Barta bounds for the 3dδ level of PH¹⁵⁺ at R = 0.5

An electron in ℝ³ has H = −½Δ − 15/r_A − 1/r_B in atomic units, with A and B fixed 0.5 apart. With ξ = (r_A+r_B)/0.5 and η = (r_B−r_A)/0.5, 3dδ is ρ²e^(2iφ)f(ξ)g(η), in cylindrical ρ and φ, where f has no node and g has no node. We enclose its energy E without any integral.

Bounds are rounded outwards (lower ones down, upper ones up). Gaps come from the printed bounds.

The atomic ψ = ρ²e^(2iφ)exp(−5r_A) has Hψ/ψ = −25/2 − 1/r_B, which has no floor. With both cusps, ρ²e^(2iφ)exp(−5r_A − (1/3)r_B) has Hψ/ψ = −113/9 − (5/3)cos θ, where AB subtends θ at the electron, so −128/9 ≤ E ≤ −98/9.

For E = −8p², 2r_Ar_B(H−E) acts on fg as the sum of
X = −(ξ²−1)∂² − 6ξ∂ + p²(ξ²−1) − 8ξ and Y = −(1−η²)∂² + 6η∂ + p²(1−η²) − 7η.
X's lowest eigenvalue α and Y's lowest β grow with p and cancel at 3dδ, so α + β ≥ 0 at some p proves E ≥ −8p². By Barta's inequality they lie within the ranges of Xf/f and Yg/g for positive trial functions.

From below, take p = 1.317, t = (ξ−1)/(ξ+1) in [0,1), and f = (ξ+1)^(0.04) e^(−1.317ξ)h(t). Then Xf/f has the term (2.634×3.04 − 8)ξ ≥ 0.00736, and the rest is −0.2254 − 0.0816t − [t(1−t)²h″ + (3 − 7.188t − 1.08t²)h′]/h. Put h = exp(∫v dt) with v = 0.01. That makes the rest
−0.2554 − 0.0098t + 0.011t² − 0.0001t³,
whose turning and end values are −0.2554 at t = 0, −0.2576 at 0.45 and −0.2543 at 1. Adding the ξ term's 0.00736, α ≥ −0.251.
Put g = exp(∫v dη) with v = 1.17 + 0.05η. Then Yg/g = 1.7345 − 7η − 1.7345η² − (1−η²)(1.4189 + 0.117η + 0.0025η²) + 6η(1.17 + 0.05η)
= 0.3156 − 0.097η − 0.0181η² + 0.117η³ + 0.0025η⁴,
whose turning and end values are 0.2800 at η = −1, 0.3452 at −0.48, 0.2763 at 0.57 and 0.3200 at 1. So β ≥ 0.276, α + β ≥ 0.025, and E ≥ −8(1.317)² ≥ −13.876. Here and below, coefficients are shown rounded, but each step and value uses the exact ones.

From above, take p = 1.311, and f = (ξ+1)^(0.05) e^(−1.311ξ)h(t). Then Xf/f has the term (2.622×3.05 − 8)ξ ≤ −0.0029, and the rest is −0.2811 − 0.1025t − [t(1−t)²h″ + (3 − 7.144t − 1.1t²)h′]/h. Put h = exp(∫v dt) with v = 0.01. That makes the rest
−0.3111 − 0.0312t + 0.0112t² − 0.0001t³,
which runs from −0.3111 at t = 0 to −0.3312 at 1. Adding the ξ term's −0.0029, α ≤ −0.314.
Put g = exp(∫v dη) with v = 1.18 + 0.03η. Then Yg/g = 1.7187 − 7η − 1.7187η² − (1−η²)(1.4224 + 0.0708η + 0.0009η²) + 6η(1.18 + 0.03η)
= 0.2963 + 0.0092η − 0.1172η² + 0.0708η³ + 0.0009η⁴,
whose turning and end values are 0.1000 at η = −1, 0.2965 at 0.04 and 0.2600 at 1. So β ≤ 0.297, α + β ≤ −0.017, and E ≤ −8(1.311)² ≤ −13.749.

At p = 1.317, α's floor −0.251 becomes −0.300 without the coefficient 0.01. At p = 1.317, β's floor 0.276 becomes −6.70 without the coefficient 1.17 and −0.02 without the coefficient 0.05. Without (ξ+1)^(0.04), Xf/f would fall like −0.098ξ and give no bound.

Tuning p and the polynomials in the two exponents, of the listed degrees in t and η, gives these bounds on E. It starts from a fit to the finite-difference results below. The slack is how far the floors lie under α and β at the true p.
degrees | lower | upper | gap/(−E) | slack under α, β | time
0, 0 | −32.1 | −6.4 | 186% | 0.06, 7 | 2 ms
0, 1 | −14.23 | −13.71 | 3.8% | 0.06, 0.3 | 20 ms
1, 2 | −13.825 | −13.795 | 0.22% | 0.0002, 0.01 | 50 ms
1, 3 | −13.8093 | −13.8024 | 0.050% | 0.0002, 0.002 | 50 ms
2, 4 | −13.80658 | −13.80634 | 0.0017% | 3×10⁻⁶, 0.0001 | 60 ms
3, 6 | −13.8064339 | −13.8064331 | 5.8×10⁻⁶% | <10⁻⁶, <10⁻⁶ | 80 ms

Finite differences, uncertified, give E ≈ −13.8064 and α = −β ≈ −0.2883. At degree 2, the best Yg/g touches its floor at −1.00 (weight 0.09) and 0.42 (weight 0.91), the weights being the Lagrange multipliers of the search for the highest floor. As a distribution these have ⟨η⟩ = 0.29 and ⟨η²⟩ = 0.25, against the true 0.31 and 0.21.